The first gap of the optical superlattice −2.5 cos 6x − 2.5 cos 8x + 5 cos 10x

An atom on the infinite line has H = −d²/dx² + V with V = −2.5 cos 6x − 2.5 cos 8x + 5 cos 10x, of period π, in recoil units. Bound the gap between bands 1 and 2.

Bounds are rounded outwards (lower ones down, upper ones up). Percentages, and bounds on the gap for this V, come from the printed numbers.

V is even, so by Floquet theory gap n lies between the levels aₙ and bₙ that grow out of cos nx and sin nx. Here they are a₁ and b₁, of antiperiod π. Subdividing the period proves V ≥ v = −7.88, against −10 from the amplitudes alone.

a₁ is the lowest level among cos x, cos 3x, cos 5x, …, where
V cos x = −1.25 cos 5x − 2.5 cos 7x + 1.25 cos 9x + 2.5 cos 11x
V cos 3x = −1.25 cos 3x − 1.25 cos 5x + 2.5 cos 7x − 1.25 cos 9x − 1.25 cos 11x + 2.5 cos 13x
V cos 5x = −1.25 cos x − 1.25 cos 3x + 2.5 cos 5x − 1.25 cos 11x − 1.25 cos 13x + 2.5 cos 15x
V cos 7x = −2.5 cos x + 2.5 cos 3x − 1.25 cos 13x − 1.25 cos 15x + 2.5 cos 17x
V cos 9x = 1.25 cos x − 1.25 cos 3x − 1.25 cos 15x − 1.25 cos 17x + 2.5 cos 19x
Twice the mean of f(H − E)g, for f and g up to cos 9x, is the matrix

  [1 − E, 0, −1.25, −2.5, 1.25]
  [0, 7.75 − E, −1.25, 2.5, −1.25]
  [−1.25, −1.25, 27.5 − E, 0, 0]
  [−2.5, 2.5, 0, 49 − E, 0]
  [1.25, −1.25, 0, 0, 81 − E]

At E = 0.8 its pivots in Gaussian elimination (exact in sign) are 0.200, 6.95, 18.7, 3.71 and −64.3. As one is negative, min–max gives a₁ < 0.8. On the omitted waves H − E ≥ q² + v − E, where q ≥ 11 is the wave number. So the Schur complement is at least the matrix minus Σ uuᵀ/(q² + v − E), with u each wave's column of couplings. For the lower bound take E = 0.73:

omitted | u | denominator
cos 11x | (2.5, −1.25, −1.25, 0, 0) | 121 − 7.88 − 0.73 = 112.39
cos 13x | (0, 2.5, −1.25, −1.25, 0) | 169 − 7.88 − 0.73 = 160.39
cos 15x | (0, 0, 2.5, −1.25, −1.25) | 225 − 7.88 − 0.73 = 216.39
cos 17x | (0, 0, 0, 2.5, −1.25) | 289 − 7.88 − 0.73 = 280.39
cos 19x | (0, 0, 0, 0, 2.5) | 361 − 7.88 − 0.73 = 352.39

The entries that change are
(1, 1): 0.27 − 6.25/112.39 ≈ 0.2144
(1, 2): 0 + 3.125/112.39 ≈ 0.0278
(1, 3): −1.25 + 3.125/112.39 ≈ −1.2222
(2, 2): 7.02 − 1.5625/112.39 − 6.25/160.39 ≈ 6.9671
(2, 3): −1.25 − 1.5625/112.39 + 3.125/160.39 ≈ −1.2444
(2, 4): 2.5 + 3.125/160.39 ≈ 2.5195
(3, 3): 26.77 − 1.5625/112.39 − 1.5625/160.39 − 6.25/216.39 ≈ 26.7175
(3, 4): 0 − 1.5625/160.39 + 3.125/216.39 ≈ 0.0047
(3, 5): 0 + 3.125/216.39 ≈ 0.0144
(4, 4): 48.27 − 1.5625/160.39 − 1.5625/216.39 − 6.25/280.39 ≈ 48.2307
(4, 5): 0 − 1.5625/216.39 + 3.125/280.39 ≈ 0.0039
(5, 5): 80.27 − 1.5625/216.39 − 1.5625/280.39 − 6.25/352.39 ≈ 80.2395

The pivots become 0.214, 6.96, 19.6, 8.19 and 21.2. As none is negative, a₁ ≥ 0.73.

b₁ is the lowest level among sin x, sin 3x, sin 5x, …, where
V sin x = 1.25 sin 5x − 3.75 sin 9x + 2.5 sin 11x
V sin 3x = 1.25 sin 3x + 1.25 sin 5x − 2.5 sin 7x − 1.25 sin 9x − 1.25 sin 11x + 2.5 sin 13x
V sin 5x = 1.25 sin x + 1.25 sin 3x − 2.5 sin 5x − 1.25 sin 11x − 1.25 sin 13x + 2.5 sin 15x
V sin 7x = −2.5 sin 3x − 1.25 sin 13x − 1.25 sin 15x + 2.5 sin 17x
V sin 9x = −3.75 sin x − 1.25 sin 3x − 1.25 sin 15x − 1.25 sin 17x + 2.5 sin 19x
Up to sin 9x the matrix is

  [1 − E, 0, 1.25, 0, −3.75]
  [0, 10.25 − E, 1.25, −2.5, −1.25]
  [1.25, 1.25, 22.5 − E, 0, 0]
  [0, −2.5, 0, 49 − E, 0]
  [−3.75, −1.25, 0, 0, 81 − E]

At E = 0.76 its pivots are 0.240, 9.49, 15.1, 47.6 and −4.28. As one is negative, b₁ < 0.76. For the lower bound take E = 0.69:

omitted | u | denominator
sin 11x | (2.5, −1.25, −1.25, 0, 0) | 121 − 7.88 − 0.69 = 112.43
sin 13x | (0, 2.5, −1.25, −1.25, 0) | 169 − 7.88 − 0.69 = 160.43
sin 15x | (0, 0, 2.5, −1.25, −1.25) | 225 − 7.88 − 0.69 = 216.43
sin 17x | (0, 0, 0, 2.5, −1.25) | 289 − 7.88 − 0.69 = 280.43
sin 19x | (0, 0, 0, 0, 2.5) | 361 − 7.88 − 0.69 = 352.43

The entries that change are
(1, 1): 0.31 − 6.25/112.43 ≈ 0.25441
(1, 2): 0 + 3.125/112.43 ≈ 0.02780
(1, 3): 1.25 + 3.125/112.43 ≈ 1.27780
(2, 2): 9.56 − 1.5625/112.43 − 6.25/160.43 ≈ 9.50714
(2, 3): 1.25 − 1.5625/112.43 + 3.125/160.43 ≈ 1.25558
(2, 4): −2.5 + 3.125/160.43 ≈ −2.48052
(3, 3): 21.81 − 1.5625/112.43 − 1.5625/160.43 − 6.25/216.43 ≈ 21.75749
(3, 4): 0 − 1.5625/160.43 + 3.125/216.43 ≈ 0.00470
(3, 5): 0 + 3.125/216.43 ≈ 0.01444
(4, 4): 48.31 − 1.5625/160.43 − 1.5625/216.43 − 6.25/280.43 ≈ 48.27075
(4, 5): 0 − 1.5625/216.43 + 3.125/280.43 ≈ 0.00392
(5, 5): 80.31 − 1.5625/216.43 − 1.5625/280.43 − 6.25/352.43 ≈ 80.27947

The pivots become 0.254, 9.50, 15.2, 47.6 and 1.32. As none is negative, b₁ ≥ 0.69.

So −0.03 ≤ a₁ − b₁ ≤ 0.11, which leaves even its sign open. With other numbers of waves in each sector:

waves | b₁ | a₁ | uncertainty/gap | time
1 | [0.65, 1.01] | [0.67, 1.01] | 1591% | 2 ms
2 | [0.65, 1.01] | [0.67, 1.01] | 1591% | 2 ms
3 | [0.67, 0.93] | [0.70, 0.95] | 1159% | 3 ms
4 | [0.67, 0.93] | [0.735, 0.812] | 766% | 3 ms
5 | [0.692, 0.752] | [0.737, 0.792] | 261% | 3 ms
6 | [0.69670, 0.69704] | [0.74070, 0.74102] | 1.5% | 3 ms
7 | [0.69670, 0.69698] | [0.74071, 0.74086] | 0.98% | 3 ms
8 | [0.696711, 0.696781] | [0.74071, 0.74084] | 0.45% | 4 ms
9 | [0.696711, 0.696778] | [0.7407151, 0.7407221] | 0.17% | 3 ms
10 | [0.6967128, 0.6967195] | [0.7407151, 0.7407214] | 0.030% | 3 ms
11 | [0.69671291, 0.69671295] | [0.74071522, 0.74071526] | 0.00018% | 3 ms

The gap therefore lies in [0.04400227, 0.04400235]. Against a₁ ≈ 0.74072, the upper bound from five waves, 0.79116, is 0.05044 too high and the lower one, 0.73721, is 0.00351 too low. Using the smallest denominator throughout would leave it 0.00374 too low. Aronszajn's projection of V − v on the same waves leaves it 0.00275 too low.

A band's Wannier function is centred on x = 0 if its two edges have the same parity, and on π/2 otherwise (Kohn, Zak). Certified with up to 24 waves, and rounded outwards:

band | bottom | top | centre
1 | a₀ ≥ −0.262 | b₁ ≤ 0.697 | π/2
2 | a₁ ≥ 0.740 | b₂ ≤ 3.521 | π/2
3 | a₂ ≥ 3.744 | a₃ ≤ 7.449 | 0

Changing one amplitude:

amplitude of cos 10x | a₁ − b₁
−5 | [−0.315, −0.314]
0 | [−0.130, −0.129]
2.5 | [−0.0413, −0.0412]
5 | [0.0440, 0.0441]
10 | [0.204, 0.205]
15 | [0.347, 0.348]

The change of sign proves that gap 1 closes for some amplitude between 2.5 and 5.